An off-centre donor in a parabolic wire and a parallel magnetic field

The confinement has ω_x = 0.5 and ω_y = 0.5, and B = 0.5 lies along z. In effective atomic units and without spin, H = ½(p + A)² + 0.125(x − 2)² + 0.125y² − 1/r, with A = (−0.25y, 0.25x, 0). Enclose E, the lowest level with odd parity under z → −z, in the 3D continuum.

Bounds, including intermediate ones, are rounded outwards (lower ones down, upper ones up), and each ε up to which W ≥ 0 is proved is rounded down. Gaps and percentages come from the printed numbers.

Expanded, H = H₀ − 1/r with H₀ = ½p² + (5/32)ρ² − ½x + 0.25L_z + 0.5, where ρ² = x² + y². Its normal modes have Ω⁴ − 0.75Ω² + 0.0625 = 0, or Ω = 0.3090 and 0.8090, and motion along z is free. So its spectrum in the sector starts at E₀ ≈ 0.5590.

By the diamagnetic inequality in the half-space z > 0, 0.265(p + A)² − 1/r ≥ −0.125/0.53. The rest of H is at least 0.3623, so E ≥ 0.1264. Giving 0.19p² to the attraction puts its level n = 2 at −0.125/0.38. Then H₀ − 0.19p² has Ω⁴ − 0.5125Ω² + 0.017227 = 0, or Ω = 0.19017 and 0.69017; and a classical minimum of −19/210, so it's at least 0.3496. Together, E ≥ 0.0206. From above, the trial function r e^(−λr) with nℓ, m = 2p, 0 has ⟨H⟩ = 0.5λ² − 0.5λ + 0.5 + 0.46875/λ², and λ = 1.1 gives E ≤ 0.9424.

To prove E ≥ ε, show that H − ε has no negative eigenvalue. For a share t of the kinetic energy, write H − ε = [t(p² + λ²)/2 − 1/r] + W. The bracket is diagonal in the Sturmians, which are Coulomb functions with the common exponent λ and ⟨1/r⟩ = 1. Its entries are tλn − 1, with n = radial nodes + ℓ + 1, so only the first few are negative. If W ≥ 0, then W ≥ WP(PWP)⁻¹PW for any projector P (Aronszajn), and with P on a few Sturmians that leaves a finite matrix. For one function φ, with w = ⟨s, Wφ⟩ on each Sturmian s, the determinant changes sign, so that one negative eigenvalue is lifted, if ⟨φ, Wφ⟩ + Σw²/(tλn − 1) < 0. Sturmians left out of a table have w = 0.

Take t = 0.24, λ = 1.5 and ε = 0.17. Then H₀ − 0.12p² has Ω⁴ − 0.6Ω² + 0.030625 = 0, or Ω = 0.23734 and 0.73734; and a classical minimum of −3/70, so it's at least 0.44448. That is at least ε + tλ²/2 = 0.44, so W ≥ 0. For the single Sturmian φ with nℓ, m = 2p, 0, which L_z annihilates,
  Wφ = [2.28/r − 0.795 + (5/32)ρ² − ½x]φ.
The table has each operator's element between s and φ at λ = 1. By scaling, w is their sum with the weights −0.795/1.5 = −0.53, 0.15625/1.5³ ≈ 0.046296 and −0.5/1.5² ≈ −0.22222, plus 2.28 for s = φ.
s (nℓ, m) | overlap | ρ² | x | w | tλn − 1 | w²/(tλn − 1)
2p, 0 | 2 | 6 | 0 | 1.498 | −0.28 | −8.014
3p, 0 | −1 | −9 | 0 | 0.1133 | 0.08 | 0.1605
3d, 1 | 0 | 0 | −3√2/2 | 0.4714 | 0.08 | 2.778
3d, −1 | 0 | 0 | 3√2/2 | −0.4714 | 0.08 | 2.778
4p, 0 | 0 | 9√10/5 | 0 | 0.2635 | 0.44 | 0.1578
4d, 1 | 0 | 0 | √3/2 | −0.1924 | 0.44 | 0.08413
4d, −1 | 0 | 0 | −√3/2 | 0.1924 | 0.44 | 0.08413
4f, 0 | 0 | −12√10/5 | 0 | −0.3514 | 0.44 | 0.2806
5p, 0 | 0 | −3√5/5 | 0 | −0.06211 | 0.8 | 0.0048
5f, 0 | 0 | 6√5/5 | 0 | 0.1242 | 0.8 | 0.01928
The last column and ⟨φ, Wφ⟩ = 1.498 add up to −0.17 < 0. That lifts the bracket's only negative entry, so E ≥ 0.17.

Now P takes all Sturmians with n ≤ N. The upper bound is Rayleigh–Ritz's in the same shells, with its own λ, and both are checked in interval arithmetic.
N | functions | λ | t | lower | upper | gap/binding | seconds, given λ
2 | 1 | 1.5 | 0.24 | 0.17 | 0.95 | 4.1 | 0.04
3 | 4 | 1.4 | 0.22 | 0.24 | 0.61 | 1.9 | 0.04
4 | 10 | 1.4 | 0.2 | 0.270 | 0.52 | 1.3 | 0.04
6 | 35 | 1.4 | 0.17 | 0.315 | 0.421 | 0.55 | 0.05
8 | 84 | 1.4 | 0.15 | 0.336 | 0.389 | 0.28 | 0.09
11 | 220 | 2 | 0.083 | 0.357 | 0.3721 | 0.079 | 0.4
15 | 560 | 2 | 0.08 | 0.3644 | 0.3677 | 0.017 | 1
With E₀ ≈ 0.55902, the binding energy obeys 0.1913 ≤ E₀ − E ≤ 0.1947, and relative gaps use its lower end. The earlier lower bounds fall short of the best upper one by 126% (diamagnetic inequality), 181% (shared kinetic energy) and 103% (one-function projection).

Keeping only the lowest angular momenta, at N = 11 and the same λ, with t searched afresh:
max ℓ | its weight in ψ at N = 15 (uncertified) | lower | upper
1 | 0.3447 | 0.11 | 0.90
2 | 0.2885 | 0.23 | 0.57
3 | 0.1404 | 0.274 | 0.49
4 | 0.1073 | 0.302 | 0.437
5 | 0.0510 | 0.323 | 0.410

At N = 11 and λ = 2, a small t leaves more Sturmians with tλn < 1, and a large t makes W ≥ 0 fail sooner:
t | 1/(tλ) | W ≥ 0 is proved up to ε = | lower
0.008 | 62.5 | 0.5397 | none found
0.02 | 25.0 | 0.5108 | none found
0.05 | 10.0 | 0.4381 | 0.25
0.083 | 6.02 | 0.3577 | 0.357
0.16 | 3.13 | 0.1673 | 0.167

The best Ritz function's moments (uncertified), with the first trial's in brackets, are ⟨1/r⟩ ≈ 0.293 (0.550), ⟨x²⟩ ≈ 4.15 (1.24), ⟨y²⟩ ≈ 0.861 (1.24), ⟨z²⟩ ≈ 13.0 (3.72), ⟨x⟩ ≈ 1.80 (0) and ⟨L_z⟩ ≈ −0.808 (0).

Other levels, bounded the same way:
sector | level | lower | upper | level − E ≥ | ≤
even in z | 1 | 0.02857 | 0.02860 | −0.33913 | −0.33580

Varying the offset, which leaves E₀ the same:
offset | binding at least | at most
0.2 | 0.26473 | 0.26537
1.2 | 0.2319 | 0.2336
2 | 0.1913 | 0.1947